Bounds from concavity in the Kondo–Heisenberg model on the dimerized chain at n = 1

Spin-½ electrons move on an infinite one-dimensional lattice with sites A and B in each cell. Each site i also has a localized spin ½, labelled i′. Each cell's bonds, with the far end's cell offset in brackets, are of two types:
  α (strong): A–B, with t = 1, J′ = 2
  β (weak): B–A(1), with t = 0.3, J′ = 0.18
Each site has two bonds.

  H = Σ_bonds [−t T_ij + J′ S_i′·S_j′] + Σ_sites J_K S_i·S_i′,

with T_ij = Σ_σ (c†_iσ c_jσ + h.c.) and S_i the spin at i. Here J_K = 3. There is n = 1 electron per site, and e is the ground-state energy per site. What do energy bounds at other values of J_K prove about w = ⟨∂H/∂J_K⟩ per site, in any ground state at J_K = 3?

Bounds on e and w are rounded outwards (lower ones down, upper ones up). Gaps come from the printed numbers.

Here w = ⟨S_i·S_i′⟩, averaged over equivalent terms. The ground state at J_K = 3 is a trial state at any other J_K, so e(J_K) ≤ e(3) + (J_K − 3)w. A lower bound at a larger J_K therefore limits w from below, and one at a smaller J_K from above.

Lower bounds come from Anderson's argument. In a symmetry-averaged state equivalent terms have equal means, so one cell of H has the same mean as any cluster operator h with the same total coefficient for each type of term. That mean is at least the lowest level of h over all particle numbers. All sites are equivalent. The coefficients are optimized on the sites A0 B0 A1, and then on A0 B0 A1 B1 A2, there with T_ij and S_i·S_j allowed on further pairs, in 3 s a point. Sites are named by position, so B1 is site B of cell 1. Upper bounds are from matrix-product states of bond dimension up to 56. The gap between the two is given relative to the energy that the upper bound gains over uncorrelated sites, filled at random so as to minimize just the on-site terms.

At J_K = 3, with sites numbered from 1 as listed, the coefficients on three sites round to
  h = −T_12 − 0.3 T_23 + 0.95 S_1·S_1′ + 5.05 S_2·S_2′ + 2 S_1′·S_2′ + 0.18 S_2′·S_3′.
With 0, 1, 2, … electrons the lowest levels are about −1.50, −4.26, −5.180, −5.182, −5.180, −4.26, −1.50. The proved minimum gives e ≥ −5.1821/2 ≥ −2.5911. A separate certificate, not shown, has less rounded coefficients, and its own minimum over all particle numbers gives −2.5909.

At J_K = 6, the coefficients on three sites round to
  h = −T_12 − 0.3 T_23 + 0.63 S_1·S_1′ + 11.37 S_2·S_2′ + 2 S_1′·S_2′ + 0.18 S_2′·S_3′.
The levels are about −1.50, −8.73, −9.251, −9.251, −9.251, −8.73, −1.50. The proved minimum gives e ≥ −9.2512/2 = −4.6256.

The table's other lower bounds, including all those on 5 sites, come from separate certificates that are not shown. Unless stated otherwise, what follows uses the better lower bound in each row.
J_K | lower bound, 3 sites | lower bound, 5 sites | upper bound | uncorrelated sites | gap
0 | −1.7957 | −1.7767 | – | – | –
0.75 | −1.8263 | −1.8078 | – | – | –
1.5 | −1.9478 | −1.9318 | −1.9297 | −1.1250 | 0.26%
2.25 | −2.2046 | −2.1938 | – | – | –
3 | −2.5909 | −2.5849 | −2.5846 | −2.2500 | 0.090%
4.5 | −3.5618 | −3.5600 | – | – | –
6 | −4.6256 | −4.6249 | −4.6248 | −4.5000 | 0.080%
9 | −6.8252 | −6.8249 | – | – | –
12 | −9.0535 | −9.0534 | – | – | –

The chords from J_K = 3 are:
  to 0: w ≤ (−2.5846 + 1.7767)/3 ≤ −0.269
  to 0.75: w ≤ (−2.5846 + 1.8078)/2.25 ≤ −0.345
  to 1.5: w ≤ (−2.5846 + 1.9318)/1.5 ≤ −0.435
  to 2.25: w ≤ (−2.5846 + 2.1938)/0.75 ≤ −0.521
  to 4.5: w ≥ (−3.5600 + 2.5846)/1.5 ≥ −0.651
  to 6: w ≥ (−4.6249 + 2.5846)/3 ≥ −0.681
  to 9: w ≥ (−6.8249 + 2.5846)/6 ≥ −0.707
  to 12: w ≥ (−9.0534 + 2.5846)/9 ≥ −0.719
So −0.651 ≤ w ≤ −0.521, from J_K = 4.5 and 2.25. The trial state has −0.584 (uncertified). With three sites the range is −0.652 to −0.506.

At J_K = 1.5 the best chords go to 2.25 and 0.75: w ≥ (−2.1938 + 1.9297)/0.75 ≥ −0.353 and w ≤ (−1.9297 + 1.8078)/0.75 ≤ −0.162, against −0.252 in the trial state.
At J_K = 6 the best chords go to 9 and 4.5: w ≥ (−6.8249 + 4.6248)/3 ≥ −0.734 and w ≤ (−4.6248 + 3.5600)/1.5 ≤ −0.709, against −0.723 in the trial state.
Thus w falls by at least 0.356 from J_K = 1.5 to 6. Concavity also fills in the table: e(3.75) is at least the average of −2.5849 and −3.5600, so at least −3.0725, and at most −2.5846 + 0.75 × (−0.521) ≤ −2.9753.